Temple and Lehmann bounds for the Gaussian-screened Coulomb potential in the p wave

In the continuum in three dimensions, H = −½∇² + V(r) in atomic units, with V(r) = −e^(−0.0002r²)/r. Bound the lowest level E with ℓ = 1, using N-term polynomials in r times r² e^(−0.5r) or in r² times r² e^(−0.05r²) as reduced radial functions. Errors are relative to the binding energy.

Bounds are rounded outwards (lower ones down, upper ones up), and Temple's parameter ρ is rounded down. Errors and the gap come from the printed numbers; errors marked "under" are worst cases, rounded up.

Temple's bound, E ≥ ⟨H⟩ − σ²/(ρ − ⟨H⟩) with σ² = ⟨H²⟩ − ⟨H⟩², follows from (H − E)(H − ρ) ≥ 0. It needs a ρ above ⟨H⟩ and no higher than the rest of this sector's spectrum. Interval arithmetic shows V ≥ −1/r. That Coulomb potential, a constant plus ½[−b/r] with b = 2, adds ½[−b²/(2n + 4)²] to that constant for n nodes. It therefore has its second level at ½[−(2/6)²] ≈ −0.05556, so take ρ = −0.056. For reference, node counting gives −0.124006488 < E < −0.124006487. The tables give the N-term Ritz upper bound, that state's variance and Temple bound, and Lehmann's lower bound. Brackets give errors from the middle of the node count's interval.

For u = r² e^(−0.5r), Hu/u = 1/r − 0.125 − e^(−0.0002r²)/r. ⟨1/r⟩ = 1/4 = 0.25 and ⟨e^(−0.0002r²)/r⟩ ≈ 0.24900417995, so ⟨H⟩ ≈ −0.12400417995. The square is 1/r² − 0.25/r + 0.015625 − 2e^(−0.0002r²)/r² + 0.25e^(−0.0002r²)/r + e^(−0.0004r²)/r², so ⟨H²⟩ ≈ 0.083333333333 − 0.062500000000 + 0.015625000000 − 0.166267862207 + 0.062251044988 + 0.082935715573 ≈ 0.01537723169 and σ² ≈ 1.950×10⁻⁷. Temple subtracts (1.950×10⁻⁷)/0.06800 ≈ 2.868×10⁻⁶.
With u normalized and ru added, the matrices of 1, H and H² are S ≈ [[1, 5], [5, 30]], H ≈ [[−0.124004, −0.619033], [−0.619033, −3.2083]] and G ≈ [[0.0153772, 0.0767407], [0.0767407, 0.418708]]. From the unrounded entries, Ritz's equation is λ² + 0.147618320λ + 0.00292805706 ≈ 0. Lehmann's bound, the best Temple bound in the span, is the root below ρ of det(G − ρH − λ(H − ρS)), here λ² − 0.0557983793λ − 0.0222970453 ≈ 0.
N | Ritz | its σ² | its Temple bound | Lehmann
1 | −0.124004179 (0.0019%) | 1.950×10⁻⁷ | −0.12400705 (0.00045%) | −0.12400705 (0.00045%)
2 | −0.12400612 (0.00030%) | 1.26×10⁻⁷ | −0.1240080 (0.0012%) | −0.12400674 (0.00020%)
3 | −0.12400648738 (under 5×10⁻⁷%) | 8.62×10⁻¹¹ | −0.1240064887 (under 2×10⁻⁶%) | −0.1240064878 (under 7×10⁻⁷%)
At N = 3, the Ritz state's innermost 1% of probability carries 53% of σ², and its outermost 1% carries 15%.

For u = r² e^(−0.05r²), Hu/u = 0.25 − 0.005r² − e^(−0.0002r²)/r. ⟨r²⟩ = 25 and ⟨e^(−0.0002r²)/r⟩ = 100000√10/(753003√π) ≈ 0.236935, so ⟨H⟩ ≈ −0.111935. The square is 0.0625 − 0.0025r² + 0.000025r⁴ − 0.5e^(−0.0002r²)/r + 0.01r e^(−0.0002r²) + e^(−0.0004r²)/r², so ⟨H²⟩ ≈ 0.0625000 − 0.0625000 + 0.0218750 − 0.1184673 + 0.0472923 + 0.0662687 ≈ 0.0169687 and σ² ≈ 0.004439. Temple subtracts 0.004439/0.05593 ≈ 0.07937.
Adding r²u gives S ≈ [[1, 25], [25, 875]], H ≈ [[−0.111935, −2.85423], [−2.85423, −69.7188]] and G ≈ [[0.0169687, 0.389593], [0.389593, 11.4261]]. From the unrounded entries, Ritz's equation is λ² + 0.0997995λ − 0.00137081 ≈ 0. Lehmann's is λ² + 0.0269944λ − 0.0289775 ≈ 0.
N | Ritz | its σ² | its Temple bound | Lehmann
1 | −0.111 (10%) | 0.00444 | −0.192 (55%) | −0.192 (55%)
2 | −0.112 (9.7%) | 0.00429 | −0.189 (52%) | −0.185 (49%)
3 | −0.1203 (3.0%) | 0.00290 | −0.166 (34%) | −0.152 (23%)
4 | −0.1204 (2.9%) | 0.00292 | −0.166 (34%) | −0.151 (22%)
6 | −0.1223 (1.4%) | 0.00229 | −0.157 (27%) | −0.142 (15%)
8 | −0.12305 (0.77%) | 0.00188 | −0.152 (23%) | −0.137 (10%)
At N = 8 (40 ms), the Ritz state's innermost 1% of probability carries 72% of σ², and its outermost 1% carries 2%.

With ρ = −0.056, the tables give at best −0.1240064878 ≤ E ≤ −0.12400648738, a gap of 3.4×10⁻⁷%.